The anatomy of a DQG certificate for butalene (C₆H₄) with C3–C4 at 2.3 Å, (8e, 8o)

The model geometry is planar D2h, with these bond lengths in Å: C1–C2, C5–C6 1.43; C1–C4, C2–C3, C3–C6, C4–C5 1.39; C3–C4 1.59; C1–H1, C2–H2, C5–H3, C6–H4 1.08. Angle: H2–C2–C3 132°. From there C3–C4 is set to 2.3 Å, with the other exactly given coordinates fixed. H is the Coulomb Hamiltonian of 8 electrons in the 8 natural orbitals of a ¹Ag CASSCF/6-31G solution, with 16 inner orbitals (5 ag, 3 b₃g, 4 b₁u, 4 b₂u) kept full. This finite model is defined by its integrals in double precision, and its lower bounds say nothing about the continuum.

Orbitals (D2h labels; main atomic weights):
1 (b₃u): π(C–C); C1/C2/C5/C6 2p 64%, C3/C4 2p 36%
2 (b₁g): π(C1–C2, C5–C6); C1/C2/C5/C6 2p 100%
3 (b₂g): mixed π; C3/C4 2p 64%, C1/C2/C5/C6 2p 36%
4 (ag): σ(C3–C4); C3/C4 2p 79%, C3/C4 2s 10%
5 (b₁u): σ*(C3–C4); C3/C4 2p 87%
6 (b₃u): mixed π; C3/C4 2p 64%, C1/C2/C5/C6 2p 35%
7 (au): π*(C1–C2, C5–C6); C1/C2/C5/C6 2p 100%
8 (b₂g): π*(C–C); C1/C2/C5/C6 2p 64%, C3/C4 2p 36%

The determinant Φ with occupations |22220000⟩ lies at −229.0864 hartree. E is H's lowest singlet eigenvalue, in millihartree (mEh) from there, and −E will be called the correlation energy. Which spin and symmetry blocks of the D, Q and G conditions carry the lower bound, and which squares hold its slack?

Energy bounds are rounded outwards (lower ones down, upper ones up). The gaps and percentages that follow come from the printed numbers, except the channels' shares in Φ and Ψ, which are rounded to add up to 100%.

⟨H⟩ is linear in the one- and two-electron density matrices (the moments), so its minimum under conditions that every state obeys is a lower bound, here certified in interval arithmetic. The minimizing moments are called the optimum. With annihilators a, occupations n = a†a and their total N, ⟨B†B⟩ ≥ 0 for any linear combination B of monomials aa (D), a†a† (Q) or a†a (G). For aaa (T1) or a†aa (T2), the three-electron terms cancel in ⟨B†B + BB†⟩ ≥ 0. T2′ is ⟨B†B + CC†⟩ ≥ 0, where C is of type a†aa and B adds single annihilators to it. The moments are spin-invariant, and obey the sum rules ⟨X(N − 8)⟩ = ⟨XS_z⟩ = 0 for X = 1 or a†a. So the 8 electrons form 10 singlet and 18 triplet pairs, as do the 8 holes. The singlet operators are P(p,q) = (a_p↑a_q↓ + a_q↑a_p↓)/√2, P(p,p) = a_p↑a_p↓ and C(p,q) = (a†_p↑a_q↑ + a†_p↓a_q↓)/√2, and the triplets are represented by R(p,q) = a_p↑a_q↑ and M(p,q) = a†_p↑a_q↓. Each condition thus splits into a singlet and a triplet channel, which are matrices with a row for each operator.

Full CI (264 ¹Ag functions) gives a state Ψ with the leading weights |22220000⟩ 0.463, |22202000⟩ 0.376, |22111100⟩ 0.022, |21120110⟩ 0.020, |21102110⟩ 0.017, |20220020⟩ 0.014 and occupations 1.951, 1.879, 1.863, 1.099, 0.902, 0.136, 0.124, 0.047. With such a weight, Φ may lie well above the Hartree–Fock determinant, which would make relative gaps look smaller. Ψ proves E ≤ −263.056 and is numerically exact, so a lower bound's gap to that is its own slack. DQG gives E ≥ −285.3 in 0.09 s, a gap of 22.244 mEh, or 8.5% of the correlation energy.

The multipliers found write H − L = Σ w B†B, with L the bound and w ≥ 0 in mEh, up to the sum rules and the spin average. So in Φ the squares add up to −L = 285.3 mEh. These are the largest, with the leading terms of each normalized B (all such details are uncertified).
block | terms of B that annihilate Φ | its other terms | w | ⟨B†B⟩ in Φ | product
G singlet B₁u | 0.44 C(4,5) + 0.40 C(6,8) + 0.37 C(1,3) + … | 0.42 C(5,4) − 0.09 C(6,3) − 0.07 C(7,2) + … | 796 | 0.19 | 151
G triplet B₁u | 0.78 M(1,8) + 0.44 M(3,6) − 0.35 M(2,7) + … | 0.18 M(7,2) − 0.17 M(6,3) − 0.08 M(8,1) + 0.06 M(5,4) | 340 | 0.069 | 23.5
G singlet B₂u | 0.47 C(3,7) − 0.47 C(2,6) + 0.44 C(7,8) + … | 0.14 C(7,3) − 0.14 C(6,2) | 484 | 0.039 | 18.9
Q singlet Ag | 0.69 P†(4,4) + 0.25 P†(1,6) − 0.23 P†(2,2) + … | 0.61 P†(5,5) + … | 44.5 | 0.37 | 16.5
That is 74% of the sum.

In Ψ they add up to the gap, and the bound would be exact if every B annihilated Ψ. These are the largest there.
block | terms of B that annihilate Φ | its other terms | w | ⟨B†B⟩ in Ψ | product
G triplet B₃g | 0.68 M(1,7) − 0.68 M(2,8) + 0.13 M(3,2) + … | −0.11 M(7,1) + 0.10 M(8,2) | 212 | 0.0063 | 1.34
Q triplet B₁u | 0.70 R†(2,7) − 0.51 R†(1,8) − 0.50 R†(3,6) + … | none above 0.01 | 144 | 0.0092 | 1.32
G singlet B₂u | 0.47 C(3,7) − 0.47 C(2,6) + 0.44 C(7,8) + … | 0.14 C(7,3) − 0.14 C(6,2) | 484 | 0.0027 | 1.31
G triplet Ag | 0.71 M(3,8) + 0.65 M(1,6) − 0.12 M(2,2) + … | −0.11 M(6,1) − 0.10 M(8,3) | 248 | 0.0050 | 1.24
That is 23% of the sum.

Each channel's share of those two sums, over all its squares before rounding, and the bound without it:
channel | rows | in Φ | in Ψ | E ≥ without it | factor on the gap
D singlet | 36 | 9% | 12% | −290.8 | ×1.25
D triplet | 28 | < 1% | 4% | −285.3 | ×1.00
Q singlet | 36 | 11% | 8% | −289.2 | ×1.18
Q triplet | 28 | < 1% | 6% | −285.4 | ×1.00
G singlet | 64 | 67% | 37% | −1360 | ×49.3
G triplet | 64 | 13% | 33% | −301.3 | ×1.72

Without the G singlet, the optimum violates G, for example on orbitals 6 [mixed π] and 8 [π*(C–C)]. Take B₁ = a†₆↑a₈↑ and B₂ = a†₆↓a₈↓.
rounded mean of | Ψ | optimum
B₁†B₁ = (1−n₆↑)n₈↑ = n₈↑ − n₆↑n₈↑ | 0.022 | −0.100
B₂†B₂ = (1−n₆↓)n₈↓ = n₈↓ − n₆↓n₈↓ | 0.022 | −0.100
B₁†B₂ = a†₈↑a₆↑a†₆↓a₈↓ = −a†₆↓a†₈↑a₈↓a₆↑ | 0.007 | −0.246
The last column's −0.100 for B₁ is already impossible, and the cross term makes it worse. For B = B₁ + B₂, ⟨B†B⟩ = −0.100 − 0.100 − 2×0.246 = −0.692, against 0.058 in Ψ.

Without the G triplet, the optimum violates G, for example on orbitals 2 [π(C1–C2, C5–C6)], 4 [σ(C3–C4)], 5 [σ*(C3–C4)] and 7 [π*(C1–C2, C5–C6)]. Take B₁ = a†₅↑a₄↓, B₂ = a†₄↑a₅↓ and B₃ = a†₂↑a₇↓.
rounded mean of | Ψ | optimum
B₁†B₁ = n₄↓(1−n₅↑) = n₄↓ − n₄↓n₅↑ | 0.544 | 0.570
B₂†B₂ = (1−n₄↑)n₅↓ = n₅↓ − n₄↑n₅↓ | 0.446 | 0.429
B₃†B₃ = (1−n₂↑)n₇↓ = n₇↓ − n₂↑n₇↓ | 0.048 | 0.064
B₁†B₂ = a†₄↓a₅↑a†₄↑a₅↓ = −a†₄↑a†₄↓a₅↓a₅↑ | 0.482 | 0.494
B₁†B₃ = a†₄↓a₅↑a†₂↑a₇↓ = −a†₂↑a†₄↓a₇↓a₅↑ | 0.038 | −0.032
B₂†B₃ = a†₅↓a₄↑a†₂↑a₇↓ = −a†₂↑a†₅↓a₇↓a₄↑ | 0.037 | 0.060
For B = B₁ − B₂ + B₃, the last column gives ⟨B†B⟩ = 0.570 + 0.429 + 0.064 − 2×0.494 − 2×0.032 − 2×0.060 = −0.109, against 0.076 in Ψ.

Without the D singlet, the optimum violates D, for example on orbitals 4 [σ(C3–C4)], 5 [σ*(C3–C4)] and 8 [π*(C–C)]. Take B₁ = a₄↓a₄↑, B₂ = a₅↓a₅↑ and B₃ = a₈↓a₈↑.
rounded mean of | Ψ | optimum
B₁†B₁ = n₄↑n₄↓ | 0.534 | 0.569
B₂†B₂ = n₅↑n₅↓ | 0.435 | 0.404
B₃†B₃ = n₈↑n₈↓ | 0.005 | 0.018
B₁†B₂ = a†₄↑a†₄↓a₅↓a₅↑ | −0.482 | −0.478
B₁†B₃ = a†₄↑a†₄↓a₈↓a₈↑ | 0.000 | −0.031
B₂†B₃ = a†₅↑a†₅↓a₈↓a₈↑ | 0.000 | −0.018
For B = B₁ + B₂ + B₃, the last column gives ⟨B†B⟩ = 0.569 + 0.404 + 0.018 − 2×0.478 − 2×0.031 − 2×0.018 = −0.063, against 0.010 in Ψ.

Without the Q singlet, the optimum violates Q, for example on orbitals 3 [mixed π], 4 [σ(C3–C4)] and 5 [σ*(C3–C4)]. Take B₁ = a†₅↑a†₅↓, B₂ = a†₄↑a†₄↓ and B₃ = a†₃↑a†₃↓.
rounded mean of | Ψ | optimum
B₁†B₁ = (1−n₅↑)(1−n₅↓) = 1 − n₅↑ − n₅↓ + n₅↑n₅↓ | 0.534 | 0.561
B₂†B₂ = (1−n₄↑)(1−n₄↓) = 1 − n₄↑ − n₄↓ + n₄↑n₄↓ | 0.435 | 0.419
B₃†B₃ = (1−n₃↑)(1−n₃↓) = 1 − n₃↑ − n₃↓ + n₃↑n₃↓ | 0.029 | 0.022
B₁†B₂ = a₅↓a₅↑a†₄↑a†₄↓ = a†₄↑a†₄↓a₅↓a₅↑ | −0.482 | −0.484
B₁†B₃ = a₅↓a₅↑a†₃↑a†₃↓ = a†₃↑a†₃↓a₅↓a₅↑ | −0.004 | −0.058
B₂†B₃ = a₄↓a₄↑a†₃↑a†₃↓ = a†₃↑a†₃↓a₄↓a₄↑ | 0.004 | −0.002
For B = B₁ + B₂ + B₃, the last column gives ⟨B†B⟩ = 0.561 + 0.419 + 0.022 − 2×0.484 − 2×0.058 − 2×0.002 = −0.086, against 0.034 in Ψ.

Dropping a single symmetry block of G gives these lower bounds, and factors on the gap.
symmetry | rows | singlet | triplet
Ag | 12 | −360.3 (×4.37) | −288.7 (×1.15)
B₁g | 4 | −285.3 (×1.00) | −285.3 (×1.00)
B₂g | 8 | −286.2 (×1.04) | −285.3 (×1.00)
B₃g | 8 | −287.5 (×1.10) | −287.4 (×1.09)
Au | 4 | −285.3 (×1.00) | −285.3 (×1.00)
B₁u | 12 | −1158 (×40.2) | −298.9 (×1.61)
B₂u | 8 | −353.5 (×4.07) | −285.8 (×1.02)
B₃u | 8 | −285.5 (×1.01) | −285.3 (×1.00)

Adding three-index channels to DQG, one at a time:
added | rows | E ≥ | gap closed | seconds
T1 doublet | 168 | −271.88 | 60% | 0.2
T1 quartet | 56 | −283.4 | 8.5% | 0.1
T2′ doublet | 520 | −264.392 | 94% | 0.7
T2′ quartet | 224 | −276.36 | 40% | 0.2
all four | 968 | −264.388 | 94% | 1